Raising a 2-RDM bound without knowing the answer: 8 electrons in 8 orbitals of protonated hydrogen cyanide with its C–N–H4 angle at 155°

Protonated hydrogen cyanide (CH₂N⁺, SMILES C#[NH+]), with its C–N–H4 angle set to 155°. It lies in the xy plane. Bond lengths in Å: C–N 1.13; C–H3 1.07; N–H4 1.02. We keep 8 electrons in 8 localized RHF/cc-pVDZ orbitals, and freeze the other 6. Filled in the mean field: 1 = σ(N–H4), 2 = σ(C–H3), 3 = π(C–N), 4 = πz(C–N). Empty: 5 = π*(C–N), 6 = πz*(C–N), 7 = σ*(N–H4), 8 = σ*(C–H3).

H = Σ h_pq E_pq + ½ Σ (pq|rs)(E_pq E_rs − δ_qr E_ps), where E_pq = a_p†a_q + b_p†b_q, and a and b annihilate up and down electrons. Our bounds are for this finite model, defined by these rounded integrals, with h_pq = h_qp, (pq|rs) = (qp|rs) = (rs|pq) and all others zero. Repulsion integrals under 12 were replaced by their mean field. All energies are in millihartree.
h11 = −4372, h22 = −3745, h33 = −4105, h44 = −4092, h55 = −3647, h66 = −3660, h77 = −2990, h88 = −2632, h12 = 34, h13 = −59, h17 = −546, h18 = −16, h23 = −3, h28 = −418, h35 = 246, h37 = −120, h46 = 256, h57 = −40, h58 = 9, h78 = −16
(11|11) = 790, (11|22) = 240, (11|33) = 499, (11|44) = 488, (11|55) = 434, (11|66) = 445, (11|77) = 672, (11|88) = 221, (22|22) = 724, (22|33) = 364, (22|44) = 372, (22|55) = 467, (22|66) = 460, (22|77) = 211, (22|88) = 659, (33|33) = 566, (33|44) = 517, (33|55) = 524, (33|66) = 491, (33|77) = 421, (33|88) = 331, (44|44) = 563, (44|55) = 489, (44|66) = 530, (44|77) = 411, (44|88) = 338, (55|55) = 556, (55|66) = 510, (55|77) = 364, (55|88) = 421, (66|66) = 554, (66|77) = 373, (66|88) = 414, (77|77) = 683, (77|88) = 195, (88|88) = 682
(13|13) = 39, (14|14) = 33, (15|15) = 34, (16|16) = 36, (17|17) = 153, (23|23) = 14, (24|24) = 15, (25|25) = 46, (26|26) = 45, (28|28) = 151, (34|34) = 24, (35|35) = 146, (36|36) = 15, (37|37) = 20, (45|45) = 15, (46|46) = 150, (47|47) = 14, (56|56) = 22, (57|57) = 14, (58|58) = 24, (67|67) = 15, (68|68) = 23
(11|13) = 20, (11|17) = 85, (11|18) = 16, (11|28) = 38, (11|35) = −157, (11|46) = −160, (22|17) = 34, (22|28) = 36, (22|35) = 114, (22|37) = 14, (22|46) = 116, (33|17) = 106, (33|28) = 75, (33|35) = −68, (33|37) = 26, (33|46) = −59, (33|57) = −12, (44|17) = 107, (44|28) = 78, (44|35) = −50, (44|37) = 24, (44|46) = −60, (44|57) = −12, (55|17) = 93, (55|28) = 102, (55|35) = 12, (55|37) = 22, (66|17) = 97, (66|28) = 100, (66|37) = 21, (77|13) = 32, (77|15) = −15, (77|17) = −12, (77|18) = 13, (77|28) = 30, (77|35) = −125, (77|37) = −13, (77|46) = −127, (88|17) = 30, (88|28) = −30, (88|35) = 101, (88|37) = 13, (88|46) = 104
(13|15) = −33, (13|17) = −17, (13|37) = 14, (13|57) = −17, (14|16) = −32, (14|47) = 18, (14|67) = −19, (15|37) = −15, (15|57) = 18, (16|47) = −18, (16|67) = 20, (17|35) = −50, (17|37) = 23, (17|46) = −51, (23|25) = 23, (23|58) = 16, (24|26) = 24, (24|68) = 16, (25|38) = 16, (25|58) = 29, (26|48) = 16, (26|68) = 28, (28|35) = 34, (28|46) = 34, (34|56) = 19, (35|46) = 119, (36|45) = 15, (37|57) = −15, (38|58) = 13, (47|67) = −14, (48|68) = 13

We want a good lower bound on the energy E of the lowest singlet, and will compare with a trial state only at the end. The variational 2-RDM (two-electron reduced density matrix) lower bound, or bootstrap, is a semidefinite program. Its unknowns are the one- and two-body moments (expectation values), and it minimizes ⟨H⟩ under conditions that the true state meets. The moments that it finds, the minimizer, need not be those of any state. They can be taken real, and averaged over spin rotations and the changes of orbitals' signs that leave H unchanged. We start with the sum rules ⟨N⟩ = 8, ⟨E_pq N⟩ = 8⟨E_pq⟩ and ⟨S²⟩ = 0, and with ⟨O†O⟩ ≥ 0 for every O that removes two electrons (the P condition), adds two (Q) or moves one (G). At each step we try further conditions, going on to larger ones, up to a limit, if none gains much. We shortlist them by their results, and from that list keep the cheapest that gains at least three quarters as much as the best.

For orbital 1, say, α1 = a1†a1, β1 = b1†b1, α1′ = 1 − α1, n1 = E11, m1 = 2 − n1, S1 is its spin, and s1 and d1 project on single and double occupation. Numbers are computed in floating point unless they are called proved. Proved bounds are rounded outwards. Unproved energies and gains can be off by 1 in their last digit, as we round them so that they add up. Working uses the printed numbers, an expectation value given without working uses the unrounded moments, and a 0 may be a small number rounded.

Step 1. P, Q and G give −20438.467. We show a few of the moments, rounded, in units of 10⁻⁴.
moment | meaning | minimizer
n6 | electrons in πz*(C–N) | 724
m4 | holes in πz(C–N) | 710
n5 | electrons in π*(C–N) | 703
m4n6 | holes in πz(C–N) times electrons in πz*(C–N) | 1132
m3n5 | holes in π(C–N) times electrons in π*(C–N) | 1091
n5n6 | electrons in π*(C–N) times electrons in πz*(C–N) | 412
S3·S5 | spin correlation of π(C–N) and π*(C–N) | −175
S4·S6 | spin correlation of πz(C–N) and πz*(C–N) | −173
S3·S4 | spin correlation of π(C–N) and πz(C–N) | −98
E53E64 | electrons from π(C–N) to π*(C–N) and from πz(C–N) to πz*(C–N) | −3222
E64² | a pair from πz(C–N) to πz*(C–N) | −2658
E53² | a pair from π(C–N) to π*(C–N) | −2566

Erdahl's T1 condition is ⟨O†O + OO†⟩ ≥ 0 for any sum O of products of three annihilators. The three-body terms cancel. T2 is like T1, but for products of a creator followed by two annihilators. The negative eigenvalues of the whole T1 matrix, over spin orbitals, add up to −2788 in those units, with most weight on products of the orbitals 258 (7%), 268 (7%), 147 (6%) and 345 (5%). Those of T2 add up to −13662, led by 4†28 (2%), 3†28 (2%), 6†17 (2%) and 5†17 (2%).

To find the numbered tests, we scan thousands of simple inequalities at the minimizer, and pick a few that it breaks, favouring short ones with a large estimated gain.

(1) X = β6 + β8 − α2′ takes integer values, so X(X − 1) ≥ 0.
⟨½X(X − 1)⟩ = ⟨α2′ − α2′β6 − α2′β8 + β6β8⟩ = 114 − 63 − 99 + 22 = −26, which is impossible.

(2) W = 3 S2·S3 + 2 S2·S4 vanishes unless σ(C–H3) has an unpaired electron. If only orbital 3 has one too, W ≥ −9/4, and if only 4 has, W ≥ −3/2. If both have, W is 5/4 in the quartet and −5/4 ± ½√7 in the doublets. So, rounding down, W ≥ −(21/8) s2.
⟨(21/8) s2 + 3 S2·S3 + 2 S2·S4⟩ = (21/8)(11) + 3(−20) + 2(−20) ≈ −71, which is impossible.

(3) The spin of σ(C–H3) can't pair fully with π(C–N), πz(C–N) and σ*(N–H4) at once. They have spin j ≤ 3/2, and its product with a spin ½ is at least −(j + 1)/2. So S2·(S3 + S4 + S7) ≥ −(5/4) s2.
⟨(5/4) s2 + S2·S3 + S2·S4 + S2·S7⟩ = (5/4)(11) + (−20) + (−20) + (−6) ≈ −32, which is impossible.

Three sets in braces give the orbitals for each of O's three factors. We can ask that a few orbitals have a positive reduced density matrix, with only the electron numbers and spins that the other orbitals can complete. Its higher moments are new unknowns, shared with any other condition on those orbitals.
A condition's cost is its number of Lagrange multipliers: one for an equation or inequality, and r(r + 1)/2 for each spin block with r rows, which makes 6304 for P, Q and G. Its least eigenvalue is that of its matrix at the current minimizer, in the moments' units, with a row for each distinct product of operators. Its gain is the rise in the bound when we add it and solve again. A density matrix has a row for each allowed state. Higher moments are chosen to make the least eigenvalue as large as possible, even where kept conditions share them.
To search for good orbitals for a type of condition, we estimate the gains of many choices, solve with up to three of the most promising, and list the best. Other candidates may just take the orbitals of a numbered test. In all we solve with 11 conditions, and list 8.
condition | cost | least eigenvalue | gain
(3) alone | 1 | – | 0.249
(1) alone | 1 | – | 0.136
(2) alone | 1 | – | 0.245
density matrix of {2,3,8} | 105 | −2.8 | 0.393
density matrices of {2,3,8}, {2,4,8} and {2,5,6} | 315 | −3.3 | 1.103
(2) for every choice of orbitals | 336 | – | 0.309
T2 on {1,2,3,4}†{2}{5,6,8} | 378 | −29 | 1.787
T1 on {1,3,4}{1,3,4}{5,6,7} | 423 | −51 | 2.158
We keep T2 on {1,2,3,4}†{2}{5,6,8}, and the bound rises to −20436.680.

Step 2. From here on we mostly pick moments that have changed a lot, or that a test below depends on.
moment | meaning | last minimizer | minimizer
n8 | electrons in σ*(C–H3) | 202 | 175
m1n7 | holes in σ(N–H4) times electrons in σ*(N–H4) | 376 | 382
S1·S2 | spin correlation of σ(N–H4) and σ(C–H3) | 2 | −10
S3·S7 | spin correlation of π(C–N) and σ*(N–H4) | 12 | 19
E53² | a pair from π(C–N) to π*(C–N) | −2566 | −2607

The negative eigenvalues of T1 add up to −2206, led by 147 (7%), 137 (7%), 347 (5%) and 258 (5%). Those of T2 add up to −11615, led by 5†17 (2%), 6†17 (2%), 7†56 (2%) and 6†47 (2%).

(4) The spin of π(C–N) can couple to σ*(N–H4) only while that holds one electron, and S3·S7 is −¾ in a singlet and ¼ in a triplet. So S3·S7 ≤ ¼ s7.
⟨¼ s7 − S3·S7⟩ = ¼(36) − 19 = −10, which is impossible.

(5) X = α1′ + β1′ + β3′ − α7 − β7 takes integer values, so X(X − 1) ≥ 0.
⟨½X(X − 1)⟩ = ⟨α7 + β7 + α1′β1′ + α1′β3′ + β1′β3′ − α1′α7 − β1′α7 − α1′β7 − β1′β7 − β3′α7 − β3′β7 + α7β7⟩ = 102 + 102 + 97 + 33 + 30 − 97 − 94 − 94 − 97 − 50 − 38 + 84 = −22, which is impossible.

A triangle inequality says that the probabilities of an occupation pattern on three spin orbitals and of its opposite have a nonnegative sum.
We solve with 11 conditions, and list 9.
condition | cost | least eigenvalue | gain
(5) alone | 1 | – | 0.055
(4) for every choice of orbitals | 56 | – | 0.111
(5) for every choice of orbitals | 168 | – | 0.093
T2 on {1,3,5,7}†{1}{4,6} | 172 | −33 | 0.420
density matrices of {1,3,7}, {1,5,7} and {1,6,7} | 315 | −2.3 | 1.028
T1 on {1,3,4}{1,3,4}{5,6,7} | 423 | −47 | 1.717
T1 on {1,7}{1,3,6}{3,4,5,6,7} | 925 | −42 | 2.465
density matrix of {1,3,5,7} | 945 | −1.2 | 2.340
all triangle inequalities | 1120 | −17 | 0.155
We keep T1 on {1,7}{1,3,6}{3,4,5,6,7}, and the bound rises to −20434.215.

Step 3.
moment | meaning | last minimizer | minimizer
m1 | holes in σ(N–H4) | 214 | 184
S1·S2 | spin correlation of σ(N–H4) and σ(C–H3) | −10 | 10
S1·S4 | spin correlation of σ(N–H4) and πz(C–N) | −9 | −26
S6·S7 | spin correlation of πz*(C–N) and σ*(N–H4) | −40 | −16
E64 | an electron from πz(C–N) to πz*(C–N) | 183 | 173

The negative eigenvalues of T1 add up to −1565, led by 258 (6%), 346 (6%), 147 (5%) and 345 (5%). Those of T2 add up to −8340, led by 6†46 (2%), 5†46 (2%), 3†28 (2%) and 8†28 (2%).

(6) The spin of σ(N–H4) can't pair fully with π(C–N), πz(C–N) and σ*(N–H4) at once. They have spin j ≤ 3/2. So S1·(S3 + S4 + S7) ≥ −(5/4) s1.
⟨(5/4) s1 + S1·S3 + S1·S4 + S1·S7⟩ = (5/4)(30) + (−17) + (−26) + (−11) = −16.5, which is impossible.

Three-positivity is ⟨O†O⟩ ≥ 0 for every O with terms of degree one and three, with the three-body moments as new unknowns.
We solve with 10 conditions, and list 6.
condition | cost | least eigenvalue | gain
(6) alone | 1 | – | 0.081
density matrices of {2,3,6}, {2,3,8} and {2,4,6} | 315 | −2.6 | 0.494
T2 on {5,6}†{3,4}{5,6,7} | 378 | −37 | 0.179
T1 on {2,3,4}{5,6,8}{5,6,8} | 423 | −22 | 0.248
density matrix of {2,4,6,8} | 945 | −0.71 | 1.454
three-positivity on {2,3,8} | 1094 | −14 | 0.224
We keep the density matrix of {2,4,6,8}, and the bound rises to −20432.761.

Step 4.
moment | meaning | last minimizer | minimizer
m2 | holes in σ(C–H3) | 239 | 229
m2m4 | holes in σ(C–H3) times holes in πz(C–N) | 160 | 70
m2n6 | holes in σ(C–H3) times electrons in πz*(C–N) | 193 | 101
S2·S5 | spin correlation of σ(C–H3) and π*(C–N) | 10 | 15
E53 | an electron from π(C–N) to π*(C–N) | 168 | 160

The negative eigenvalues of T1 add up to −1436, led by 258 (7%), 346 (5%), 147 (5%) and 345 (5%). Those of T2 add up to −7211, led by 5†35 (2%), 3†35 (2%), 3†28 (2%) and 6†46 (2%).

(7) This tests the amplitude for moving a pair from σ(C–H3) to π*(C–N) with the T1 operators u = a3a5b5, v = a2b5a8, w = b2a5a8 and x = a2b2a3, writing (u,v) for ⟨u†v + vu†⟩.
(u,u) = ⟨α3α5β5 + α3′α5′β5′⟩ = ⟨α3′ − α3′α5 − α3′β5 + α5β5⟩ = 334 − 323 − 219 + 215 = 7
(v,v) = ⟨α2β5α8 + α2′β5′α8′⟩ = ⟨α2′ − α2′β5 − α2′α8 + β5α8⟩ = 115 − 59 − 79 + 30 = 7
(w,w) = ⟨β2α5α8 + β2′α5′α8′⟩ = ⟨β2′ − β2′α5 − β2′α8 + α5α8⟩ = 115 − 59 − 78 + 21 = −1, which is already impossible
(x,x) = ⟨α2β2α3 + α2′β2′α3′⟩ = ⟨1 − α2′ − β2′ − α3′ + α2′β2′ + α2′α3′ + β2′α3′⟩ = 10000 − 115 − 115 − 334 + 91 + 34 + 45 = 9606
(u,v) = ⟨−a2†a8†a5a3⟩ = 4
(u,w) = ⟨−a8†b2†b5a3⟩ = 8
(u,x) = ⟨a5†b5†b2a2⟩ = −410
(v,w) = ⟨−a2†b5†b2a5⟩ = 10
(v,x) = ⟨a8†b5†b2a3⟩ = −269
(w,x) = ⟨−a5†a8†a3a2⟩ = −6
For O = 15u + 11v − 11w + x, (O,O) = 225(7) + 121(7) + 121(−1) + 9606 + 330(4) − 330(8) + 30(−410) − 242(10) + 22(−269) − 22(−6) = −9919, which is impossible.

Braces limit O to some orbitals.
We solve with 11 conditions, and list 7.
condition | cost | least eigenvalue | gain
T1 on {2,3,5,8} | 220 | −29 | 0.254
density matrices of {2,3,6}, {2,3,8} and {2,4,6} | 315 | −1.8 | 0.208
density matrices of {1,3,6}, {1,5,7}, {2,3,8} and {3,4,6} | 420 | −2.3 | 0.337
T2 on {3,4,5,6}†{3,5}{3,6} | 484 | −30 | 0.136
density matrix of {2,3,5,8} | 945 | −0.85 | 0.797
three-positivity on {2,3,8} | 1094 | −9.1 | 0.142
T1 on {3,4,8}{2,3,5,6}{2,5,6,8} | 1730 | −35 | 0.996
We keep the density matrix of {2,3,5,8}, and the bound rises to −20431.964.

Step 5.
moment | meaning | last minimizer | minimizer
d6 | πz*(C–N) doubly occupied | 220 | 225
m2m3 | holes in σ(C–H3) times holes in π(C–N) | 159 | 69
m2n5 | holes in σ(C–H3) times electrons in π*(C–N) | 215 | 104
S1·S4 | spin correlation of σ(N–H4) and πz(C–N) | −24 | −26
E64² | a pair from πz(C–N) to πz*(C–N) | −2698 | −2716

The negative eigenvalues of T1 add up to −987, led by 147 (7%), 167 (5%), 345 (5%) and 346 (5%). Those of T2 add up to −5097, led by 6†46 (2%), 1†17 (2%), 4†46 (2%) and 3†35 (2%).

(8) The spin of σ(N–H4) can't pair fully with π(C–N) and πz(C–N) at once. They have spin j ≤ 1. So S1·(S3 + S4) ≥ −s1.
⟨s1 + S1·S3 + S1·S4⟩ = 32 + (−18) + (−26) = −12, which is impossible.

(9) This tests the spins and occupations of π(C–N), πz(C–N) and πz*(C–N) with the T2 operators u = b1†a1a4, v = b6†a4a6, w = b3†a3a4 and x = b4†a1a7.
(u,u) = ⟨α1β1′α4 + α1′β1α4′⟩ = ⟨β1′ − α1′β1′ + α1′α4′ − β1′α4′⟩ = 94 − 78 + 11 − 29 = −2, which is already impossible
(v,v) = ⟨α4α6β6′ + α4′α6′β6⟩ = ⟨α6 − α4′α6 + α4′β6 − α6β6⟩ = 352 − 325 + 220 − 225 = 22
(w,w) = ⟨α3β3′α4 + α3′β3α4′⟩ = ⟨β3′ − α3′β3′ + α3′α4′ − β3′α4′⟩ = 332 − 206 + 51 − 99 = 78
(x,x) = ⟨α1β4′α7 + α1′β4α7′⟩ = ⟨α1′ − α1′β4′ − α1′α7 + β4′α7⟩ = 94 − 29 − 82 + 27 = 10
(u,v) = ⟨a1†b6†b1a6⟩ = −6
(u,w) = ⟨−a1†b3†b1a3⟩ = −12
(u,x) = ⟨−a7†b1†b4a4⟩ = 8
(v,w) = ⟨a3†b6†b3a6⟩ = −44
(v,x) = 0
(w,x) = 0
For O = 3u + 2v + w − x, (O,O) = 9(−2) + 4(22) + 78 + 10 + 12(−6) + 6(−12) − 6(8) + 4(−44) − 4(0) − 2(0) = −210, which is impossible.

T2′ extends T2 by letting each of its two squares add its own single annihilators, on any of the same orbitals, to O.
We solve with 17 conditions, and list 11.
condition | cost | least eigenvalue | gain
(9) alone | 1 | – | 0.165
(8) alone | 1 | – | 0.098
(8) for every choice of orbitals | 168 | – | 0.098
density matrices of {1,3,4}, {1,4,5}, {1,4,7} and {3,4,6} | 420 | −1.6 | 0.218
T2 on {1,3,5,7}†{1,3}{4,6} | 664 | −17 | 0.507
T1 on {1,3,4}{1,3,4}{1,4,5,6,7} | 685 | −20 | 0.504
three-positivity on {1,3,4} | 1094 | −2.6 | 0.067
T2 on {1,3,4,6}†{4,7}{1,3,6} | 1476 | −17 | 0.305
T1 on {1,3,4,5,6,7} | 2695 | −27 | 1.249
T2′ on {1,3,4,5,6}†{1,3}{4,5,6,7} | 5098 | −24 | 0.828
three-positivity on {1,4,6,7} | 5732 | −13 | 0.453
We keep T1 on {1,3,4,5,6,7}, and the bound rises to −20430.715.

We stop here, at our limit of five steps.

How much is still missing? The bound has risen by 7.752, while the sum of T2's negative eigenvalues, in units of 10⁻³, has gone from −1366 to −316. But that sum can't see what T2 itself misses, so a small one doesn't mean a small gap. To know, we need an upper bound.
A configuration lists the number of electrons in each orbital. The upper bound comes from a trial state, here the lowest singlet eigenvector, at −20425.587. Its main configurations, with their weights rounded down, are 22220000 92.4%, 22111100 2.1%, 22200200 1.5%, 22022000 1.4%, 20220002 0.57%, 02220020 0.51%. So the gap was 12.880 and is now 5.128, with 60% of it closed.

These five additions cost 5888. Leaving out each addition in turn would lose 0.176, 0.000, 0.679, 0.617 and 1.249. So T1 on {1,7}{1,3,6}{3,4,5,6,7} could now be dropped. For comparison, P, Q and G would leave 4.312 with all of T1 at a cost of 15792, or 0.852 with all of T2′ at a cost of 164856.

For the conditions that we kept, the Lagrange multipliers write H as a constant plus terms with nonnegative expectation values (a sum-of-squares certificate, too long to print). Rounding them and the trial state, checking in exact arithmetic and rounding the result outwards proves −20430.715 ≤ E ≤ −20425.587.
Evaluating the certificate in the trial state shows where the remaining gap is, rounded so as to add up: 0.171 in P, 0.525 in Q, 2.675 in G, 0.154 in T2 on {1,2,3,4}†{2}{5,6,8}, 0.201 in the density matrix of {2,4,6,8}, 0.220 in the density matrix of {2,3,5,8} and 1.182 in T1 on {1,3,4,5,6,7}. The other condition has under 0.001.